Lower bounds from spin-reflection positivity for a sawtooth ring of 5 triangles in the attractive Hubbard model

The 10 sites have one orbital each, and the 15 bonds are 1–2–3–4–5, 1–5, 1–6, 1–7, 2–6, 2–8, 3–8, 3–9, 4–9, 4–10, 5–7 and 5–10. The Hamiltonian is H = −t Σ hᵢⱼ + U Σ nᵢ↑nᵢ↓, where hᵢⱼ = Σσ (c†ᵢσ cⱼσ + h.c.) hops along a bond. Here t = 1 and U = −1, so energies are in units of t.

E(N) is the lowest energy of this finite lattice model with N electrons. We certify E(8) and its even neighbours.

Bounds are rounded outwards (lower ones down, upper ones up), unless marked ≈. Differences and percentages come from the printed numbers, and errors marked < are rounded up.

Every multiplet of 8 electrons has a state with four of each spin. Its amplitudes form a 210×210 matrix W, indexed by the up and down occupations a and b. H acts as L(W) = TW + WT + D∘W, where T is the one-body operator for four spinless fermions, ∘ multiplies entries and D(a, b) = −a·b. So D is minus a Gram matrix.

Replacing a Hermitian W by |W| can't raise that term and changes no other, so some lowest state has W₀ ⪰ 0 (Lieb). If W ≻ 0 and L(W) ⪰ eW, then E(8) tr(W₀W) = tr(W₀L(W)) ≥ e tr(W₀W). This matrix form of Barta's bound needs only 210×210 factorizations for 44,100 amplitudes. The one-electron levels are −3.236, −1.956 (twice), −0.209 (twice), 1.236, 1.338 (twice) and 1.827 (twice). W = 1 has L(W) = 2T − 4, so the lowest four give e ≈ 2×(−7.357) − 4 = −18.714. The best determinant found gives −16.41561 and a converged Lanczos vector −16.60966. Errors below are measured from the latter, as shares of the correlation energy between the two, 0.19405.

The matrix exp(−βT) is a number-projected BCS state, and multiplying its entries by exp(−gD), a Gutzwiller factor, keeps it positive. With tr W² = 1 and δ = 10⁻⁷ added to the diagonal, the largest e and the Rayleigh quotient bracket E(8) (a dash is below −100):

β | g = 0 | g = 0.05 | g = 0.1 | g = 0.2 | g = 0.3
0.3 | [−17.37, −12.0] | [−17.41, −11.7] | [−17.45, −11.5] | [−17.52, −10.9] | [−17.59, −10.4]
0.5 | [−17.00, −14.6] | [−17.04, −14.5] | [−17.08, −14.2] | [−17.15, −13.8] | [−17.23, −13.3]
0.7 | [−16.83, −15.84] | [−16.85, −15.74] | [−16.88, −15.62] | [−16.95, −15.3] | [−17.03, −14.9]
1.5 | [–, −16.526] | [−39, −16.565] | [−20.3, −16.580] | [−16.703, −16.538] | [−16.78, −16.40]
3 | [–, −16.48] | [−53, −16.547] | [−44, −16.583] | [−42, −16.586] | [−40, −16.49]
10 | [–, −16.47] | [–, −16.539] | [–, −16.577] | [−90, −16.583] | [−68, −16.49]

The best lower bound here, at β = 1.5 and g = 0.2, errs by 48%, and the best upper bound, at β = 3 and g = 0.2, by 12%. The latter state's own lower bound is worse than that of W = 1. Lanczos vectors grown from W = 1 needn't be positive, so δ is tuned for their lower bounds.

steps | least eigenvalue of W | δ | E(8) ≥ | error | E(8) ≤ | error
4 | −0.04 | 0.1 | −17.29 | 351% | −14.665 | >1000%
8 | −0.007 | 0.03 | −16.72 | 57% | −16.585 | 13%
12 | −3×10⁻⁴ | 0.01 | −16.640 | 16% | −16.60952 | 0.072%
16 | −10⁻⁵ | 3×10⁻⁴ | −16.6110 | 0.69% | −16.60966 | <0.006%

After 48 Lanczos steps, W's eigenvalues begin 0.699, 0.699, 0.070, 0.063 and 0.063. With δ = 10⁻⁷ it proves −16.60967 ≤ E(8) ≤ −16.60966, in 0.2 s. Other sectors go the same way.

N | size of W | free electrons | E(N) ≥ | E(N) ≤ | E(N) − E(N − 2)
2 | 10 | −6.472 | −6.6140 | −6.6139 | –
4 | 45 | −10.384 | −10.9994 | −10.9993 | [−4.3855, −4.3853]
6 | 120 | −14.296 | −15.3542 | −15.3541 | [−4.3549, −4.3547]
8 | 210 | −14.714 | −16.6097 | −16.6096 | [−1.2556, −1.2554]
10 | 252 | −15.132 | −17.8459 | −17.8458 | [−1.2363, −1.2361]
12 | 210 | −12.660 | −16.6627 | −16.6626 | [1.1831, 1.1833]

So at N = 8 the next pair costs 0.0191 to 0.0195 more than the last, against 0.000 for free electrons.